C–H stretches of propargyl thiocyanate with 4 quanta

In propargyl thiocyanate (SMILES C#CCSC#N), with the dihedral C–C–S–C near 180°, take 2 C–H bonds that share their C atom, namely those of the CH₂ group, and no other motion. With Δrᵢ a bond's extension and Morse parameters a = 1.96 Å⁻¹, let xᵢ = aᵢΔrᵢ ∈ ℝ, pᵢ = −i∂/∂xᵢ and yᵢ = 1 − exp(−xᵢ). Masses, angles and B3LYP/def2-SVP force constants, rounded, give in cm⁻¹

H = 69.7(p₁² + p₂²) − 3.51p₁p₂ + 34700(y₁² + y₂²) + 440y₁y₂.

With eigenvalues E₀ ≤ E₁ ≤ … counted by multiplicity, enclose the cluster E₁₀ to E₁₄, in which the bonds share 4 quanta. All claims are about this model, not about experiment.

Bounds, including derived ones and the highest Ritz value, are rounded outwards (lower ones down, upper ones up), and the fraction paid for each cross term is rounded up. Percentages come from the printed numbers.

Uncoupled, the Morse levels are 3110.363(v + ½) − 69.7(v + ½)². In products of those states the cluster's diagonal energies are 14125.0 for |40⟩, |04⟩; 14545.8 for |31⟩, |13⟩; 14686.1 for |22⟩. Moving one quantum gives elements such as ⟨40|H|31⟩ = −48.7 and ⟨31|H|22⟩ = −59.9; for harmonic bonds 1 and 2 with a single quantum it would be −1.755·22.31 + 220/22.31 = −29.3, where 22.31 is √(34700/69.7). The eigenvalues of this block are the usual local-mode estimate, and are not bounds.

To count levels, pay for each cross term out of its two squares (2|ab| ≤ a² + b²). That leaves 0.974 of the pᵢ² terms and 0.993 of the yᵢ² terms, so H is at least a sum of Morse oscillators with levels 3058.900(v + ½) − 67.8878(v + ½)². It gives E₁₀ ≥ 13902.7, which is 215 too low. But it has just 15 states with at most 4 quanta, and the lowest of the others, |05⟩, proves E₁₅ ≥ 16282.8.

That is 1556 above the highest Ritz value in those 15 products, 14727.04, so Temple's inequality, with that Ritz vector's variance, gives E₁₄ ≥ 14716.44. For the other levels it would divide by spacings inside the cluster. Lehmann's method needs only the outer gap: if (H − λ)(H − 16282.8) is negative on a j-dimensional space, then E_(15−j) > λ. The table gives the distance between Lehmann's and Ritz's bounds before rounding (but with their floating-point margins), for three levels and for the widest in the cluster, which is also given relative to the cluster's spread of 607.

quanta in the basis | functions | E₀ | E₁₀ | E₁₄ | widest | widest/spread | time
≤ 4 | 15 | 0.00012 | 4.6 | 11 | 11 | 1.8% | 20 ms
≤ 6 | 28 | 2.3×10⁻⁶ | 0.92 | 1.1 | 2.3 | 0.38% | 20 ms
≤ 8 | 45 | 4.0×10⁻⁷ | 0.032 | 0.030 | 0.063 | 0.010% | 30 ms
≤ 10 | 66 | 4.2×10⁻⁷ | 0.0019 | 0.0013 | 0.0022 | 0.00036% | 40 ms

The best enclosures are 3075.35806 ≤ E₀ ≤ 3075.35807 and the following. The last column is the Ritz state's weight on products with all quanta in one bond, uncertified.

level | enclosure | block's eigenvalue | which is | weight
E₁₀ | [14117.3219, 14117.3239] | 14118.97 | too high | 0.98
E₁₁ | [14117.8188, 14117.8207] | 14119.49 | too high | 0.99
E₁₂ | [14506.7023, 14506.7046] | 14508.64 | too high | 0.01
E₁₃ | [14552.8533, 14552.8553] | 14554.76 | too high | 0.01
E₁₄ | [14723.9949, 14723.9963] | 14725.76 | too high | 0.0008

The same calculation encloses the lower clusters. The lowest 2 levels of a cluster span [54.695, 54.696] with 1 quantum, [19.901, 19.902] with 2, [3.7776, 3.7780] with 3 and [0.4949, 0.4988] with 4. So for these C–H bonds the span provably shrinks from 1 to 4 quanta.

Gaps and ratios use the printed bounds unless stated. Intermediate decimals and uncertified values are each rounded from full precision.